Ising model on the fcc lattice, with J₁, J₂, J₄ and h

The infinite fcc lattice consists of the integer points (x, y, z) with x + y + z even, with metric R² = x² + y² + z². Each site has a spin σ = ±1, and H = Σ J σᵢσⱼ − Σ h σᵢ, counting each pair once, with couplings labelled by symmetry class.

class | R² | example | pairs per site
1 | 2 | (0,0,0) to (1,1,0) | 6
2 | 4 | (0,0,0) to (2,0,0) | 3
4 | 8 | (0,0,0) to (2,2,0) | 6

Bound the ground-state energy per site, E₀, for (J₁, J₂, J₄, h) = (5, 1, −2, 59), (3, 1, 1, 52), (−8, 2, 7, 32) and (3, 2, 1, 32).

With spatial averages M = ⟨σ⟩ and C = ⟨σᵢσⱼ⟩, the energy per site is E = 6J₁C₁ + 3J₂C₂ + 6J₄C₄ − hM. An inequality that holds in every state of a small cluster can be averaged over all the cluster's symmetry images. That makes it a linear constraint on these moments in any configuration, periodic or not. Below, a, b, c, … are the values on a cluster's sites, in order, and brackets give the classes of their pairs. Each step adds a constraint that the last optimum violates, and minimizes E again. The steps were picked from a wider search, with the final certificate known.

For (5, 1, −2, 59), E = −59M + 30C₁ + 3C₂ − 12C₄. Term by term, E ≥ −104 at the moments (M, C₁, C₂, C₄) = (1, −1, −1, 1).
On the pair a (0,0,0), b (1,1,0) [in class 1], L₁ = ⟨(1−a)(1−b)⟩ = 1 − 2M + C₁ ≥ 0. It was −2 at the last optimum; now linear programming gives E ≥ −45 at (0, −1, −1, 1).
On the equilateral triangle a (0,0,0), b (1,1,0), c (1,0,1) [all pairs in class 1], ⟨(a+b+c)²⟩ = 3 + 6C₁ ≥ 1, as the sum is odd, so L₂ = 1 + 3C₁ ≥ 0. It was −2; now E ≥ −134/3 at (1/3, −1/3, −1, 1).
On (0,0,0), (2,0,0) [in class 2], L₃ = ⟨(1−a)(1−b)⟩ = 1 − 2M + C₂ ≥ 0. It was −2/3; now E ≥ −128/3 at (1/3, −1/3, −1/3, 1).
On the regular tetrahedron a (0,0,0), b (1,1,0), c (1,0,1), d (0,1,1) [all pairs in class 1], ⟨(a+b+c+d−1)²⟩ = 5 − 8M + 12C₁ ≥ 1, so L₄ = 1 − 2M + 3C₁ ≥ 0. It was −2/3; now E ≥ −83/2 at (1/2, 0, 0, 1).
On a (1,−1,0), b (0,0,0), c (2,0,0), d (1,1,0), e (1,0,1) [ab, ac, ae, bd, be, cd, ce, de in class 1; ad, bc in 2], ⟨(a+b+c+d+e−2)²⟩ = 9 − 20M + 16C₁ + 4C₂ ≥ 1, so L₅ = 2 − 5M + 4C₁ + C₂ ≥ 0. It was −1/2; now E ≥ −204/5 at (3/5, 1/5, 1/5, 1).
On the regular octahedron a (1,0,−1), b (1,−1,0), c (0,0,0), d (2,0,0), e (1,1,0), f (1,0,1) [ab, ac, ad, ae, bc, bd, bf, ce, cf, de, df, ef in 1; af, be, cd in 2], ⟨(a+b+c+d+e+f−3)²⟩ = 15 − 36M + 24C₁ + 6C₂ ≥ 1, so L₆ = 7 − 18M + 12C₁ + 3C₂ ≥ 0. It was −4/5; now E ≥ −121/3 at (2/3, 1/3, 1/3, 1).
On a (0,0,0), b (2,0,0), c (1,1,0), d (0,2,0), e (1,0,1), f (0,1,1), g (2,1,1), k (1,2,1), l (1,1,2), add these lines, whose means follow the arrows:
  −5(b + d) − 10(a + c + e + f + g + k + l) → −80M
  6(bg + dk) + 2(ac + ae + af + be + ce + cf + cg + ck + df + ef + eg + el + fk + fl + gk + gl + kl) + bc + cd → 48C₁
  2(cl + ek + fg) + ab + ad → 8C₂
  −10bd → −10C₄
  2(ag + ak + al) + bl + dl − 4(bk + dg) → 0, in a further class 3, with R² = 6
Over 2⁹ states the least sum is −42, so L₇ = 21 − 40M + 24C₁ + 4C₂ − 5C₄ ≥ 0. It was −4/3; now E ≥ −159/4 at (3/4, 1/2, 1/2, 1).
The certificate is E + 159/4 = (39/2)L₁ + (5/4)L₃ + (7/16)L₇ + (157/16)(1 − C₄), in which no term is negative. From above, a search of periodic cells suggests σ = −1 only at (0,0,0), with periods (2,2,0), (2,0,2), (0,2,2) (8-site cell). Per cell 12 of 48, 6 of 24 and 0 of 48 pairs are antiparallel, which matches the optimum, so E₀ = −159/4.
Relative to the ordering energy (a uniformly random configuration’s energy minus this one’s), 159/4, the gap went 162%, 13%, 12%, 7.3%, 4.4%, 2.6%, 1.5%, 0, and dropping one constraint reopens it to 8.2% (L₁), 3.1% (L₃) or 1.5% (L₇). As C₂ = 1/2 − 3L₁ + (1/2)L₃ + (1/8)L₇ − (5/8)(1 − C₄), any configuration within ε of E₀ has 1/2 − (2/13)ε ≤ C₂ ≤ 1/2 + (2/5)ε.

For (3, 1, 1, 52), E = −52M + 18C₁ + 3C₂ + 6C₄. With L₁ to L₇, E ≥ −37 at (1, 1, 1, −1).
On (0,0,0), (2,2,0) [in class 4], L₈ = ⟨(1−a)(1−b)⟩ = 1 − 2M + C₄ ≥ 0. It was −2; now E ≥ −77/3 at (2/3, 1/3, 1/3, 1/3).
On a (0,0,0), b (2,0,0), c (1,1,0), d (0,2,0), e (2,2,0), f (1,0,1), g (0,1,1), k (2,1,1), l (1,2,1), m (1,1,2), add:
  4m − 6(c + f + g + k + l) − 10(a + b + d + e) → −66M
  ac + af + ag + bc + bf + bk + cd + ce + cf + cg + ck + cl + dg + dl + ek + el + fg + fk + gl + kl → 20C₁
  3(ab + ad + be + de) + fl + gk → 14C₂
  3(ae + bd) → 6C₄
  ak + al + bg + bl + df + dk + ef + eg − 2(am + bm + dm + em) → 0, in class 3
Over 2¹⁰ states the least sum is −30, so L₉ = 15 − 33M + 10C₁ + 7C₂ + 3C₄ ≥ 0. It was −1/3; now E ≥ −179/7 at (5/7, 3/7, 3/7, 3/7).
The certificate is E + 179/7 = (106/7)L₁ + L₃ + (36/7)L₈ + (2/7)L₉. Take σ = −1 only where 3x − 2y − z ≡ 0 mod 7 (7-site cell). Per cell 12 of 42, 6 of 21 and 12 of 42 pairs are antiparallel, which matches the optimum, so E₀ = −179/7.
Relative to the ordering energy, 179/7, the gap went 45%, 0.37%, 0, and dropping one constraint reopens it to 9.5% (L₁), 1.1% (L₃), 25% (L₈) or 0.37% (L₉). The simpler choice of σ = −1 only where 2x + z ≡ 0 mod 5 (5-site cell, D1ₐ order) has moments (3/5, 1/5, 7/15, 1/5), so the certificate's nonzero terms are L₃ = 4/15 and L₉ = 16/15, and it lies 4/15 + (2/7)·(16/15) = 4/7 above the lower bound.

For (−8, 2, 7, 32), E = −32M − 48C₁ + 6C₂ + 42C₄. With L₁ to L₉, E ≥ −96 at (0, 1, −1, −1).
On (0,0,0), (1,1,0), (2,2,0) [ab, bc in 1; ac in 4], (a−b+c)² ≥ 1 gives L₁₀ = 1 − 2C₁ + C₄ ≥ 0. It was −2; now E ≥ −48 at (0, 0, −1, −1).
On (0,0,0), (2,0,0), (0,2,0) [ab, ac in 2; bc in 4], (a+b+c)² ≥ 1 gives L₁₁ = 1 + 2C₂ + C₄ ≥ 0. It was −2; now E ≥ −128/3 at (1/3, 1/3, −1/3, −1/3).
On the regular tetrahedron a (0,0,0), b (2,2,0), c (2,0,2), d (0,2,2) [all pairs in class 4], ⟨(a+b+c+d−1)²⟩ = 5 − 8M + 12C₄ ≥ 1, so L₁₂ = 1 − 2M + 3C₄ ≥ 0. It was −2/3; now E ≥ −40 at (1/2, 1/2, 0, 0).
On a (0,0,0), b (2,0,0), c (1,1,0), d (0,2,0) [ac, bc, cd in 1; ab, ad in 2; bd in 4], ⟨(a+b−c+d−1)²⟩ = 5 − 4M − 6C₁ + 4C₂ + 2C₄ ≥ 1, so L₁₃ = 2 − 2M − 3C₁ + 2C₂ + C₄ ≥ 0. It was −1/2; now E ≥ −77/2 at (1/2, 1/2, 1/4, 0).
On a (0,0,0), b (2,0,0), c (1,1,0), d (0,2,0), e (2,2,0), f (−1,0,1), g (0,1,1), k (2,1,1), l (−1,2,1), m (0,0,2), o (2,0,2), p (1,1,2), r (0,2,2), s (2,2,2), add:
  10g + 2k − 3(b + e + o + s) − 4(f + l) − 5(a + d + m + r) → −28M
  −(bk + ek + ko + ks) − 2(ac + bc + cd + ce + mp + op + pr + ps) − 3(ag + dg + gm + gr) − 4(cg + fg + gl + gp) → −48C₁
  4cp + 2gk → 6C₂
  3(ae + ao + ar + bd + bm + bs + dm + ds + eo + er + ms + or) → 36C₄
  2(al + cf + cl + df + fp + fr + lm + lp) − (ak + bg + dk + eg + go + gs + km + kr) − 2(bp + co + cs + ep) → 0, in class 3
Over 2¹⁴ states the least sum is −34, so L₁₄ = 17 − 14M − 24C₁ + 3C₂ + 18C₄ ≥ 0. It was −5/4; now E ≥ −36 at (1/2, 1/2, 2/3, 0).
The certificate is E + 36 = 2L₁₂ + 2L₁₄. Take σ = −1 only at (0,0,0), (1,3,0), (1,0,1), (0,3,1), with periods (2,0,0), (0,4,0), (0,0,4) (16-site cell). Per cell 28 of 96, 16 of 48 and 48 of 96 pairs are antiparallel, and the moments are (1/2, 5/12, 1/3, 0), so −36 ≤ E₀ ≤ −34. The gap, 2·1 = 2, comes from L₁₄ = 1. The search did not close it.
Relative to the ordering energy, 34, the gap went 182%, 41%, 25%, 18%, 13%, 5.9%, and dropping one constraint widens it to 18% (L₁₂) or 13% (L₁₄). The simpler choice of σ = −1 only at (0,0,0), (0,4,0), (0,1,1), (0,0,2), with periods (1,0,1), (3,2,−3), (−3,3,2) (14-site cell) has moments (3/7, 10/21, 1/7, 1/21), so the certificate's nonzero terms are L₁₂ = 2/7 and L₁₄ = 6/7, and it lies 2·(2/7) + 2·(6/7) = 16/7 above the lower bound.

For (3, 2, 1, 32), E = −32M + 18C₁ + 6C₂ + 6C₄. With L₁ to L₁₄, E ≥ −40/3 at (1/3, 0, −1/3, −1/9).
On the centred square a (0,0,0), b (2,0,0), c (1,1,0), d (0,2,0), e (2,2,0) [ac, bc, cd, ce in 1; ab, ad, be, de in 2; ae, bd in 4], ⟨(a+b+c+d+e−2)²⟩ = 9 − 20M + 8C₁ + 8C₂ + 4C₄ ≥ 1, so L₁₅ = 2 − 5M + 2C₁ + 2C₂ + C₄ ≥ 0. It was −4/9; now E ≥ −116/9 at (1/3, −2/27, −1/27, −1/9).
On a cluster of 17 sites, optimized weights (not listed), checked on all 2¹⁷ states, give L₁₆ = 11 − 28M + 18C₁ + 6C₂ + 3C₄ ≥ 0. It was −2/9; now E ≥ −90/7 at (3/7, 1/21, 1/21, −1/21).
The certificate is E + 90/7 = (8/7)L₆ + (11/7)L₁₂ + (6/7)L₁₅ + (1/7)L₁₆. Take σ = −1 only at (0,0,0), (0,2,0), (4,2,0), (3,0,1), (1,1,2), (2,1,3), (0,0,4), (0,2,4), with periods (1,2,1), (3,−2,3), (−2,−1,5) (28-site cell). Per cell 82 of 168, 36 of 84 and 88 of 168 pairs are antiparallel, and the moments are (3/7, 1/42, 1/7, −1/21), so −90/7 ≤ E₀ ≤ −89/7. The gap, (6/7)·(1/7) + (1/7)·(1/7) = 1/7, comes from L₁₅ = 1/7 and L₁₆ = 1/7. The search did not close it.
Relative to the ordering energy, 89/7, the gap went 4.9%, 1.4%, 1.1%, and dropping one constraint widens it to 2.2% (L₆), 7.0% (L₁₂), 2.2% (L₁₅) or 1.4% (L₁₆). The simpler choice of σ = −1 only where x − z ≡ 0 mod 3 (3-site cell) has moments (1/3, −1/9, 1/9, −1/9), so the certificate's nonzero term is L₁₅ = 2/9, and it lies (6/7)·(2/9) = 4/21 above the lower bound.

The searches whose results were kept took 4 s.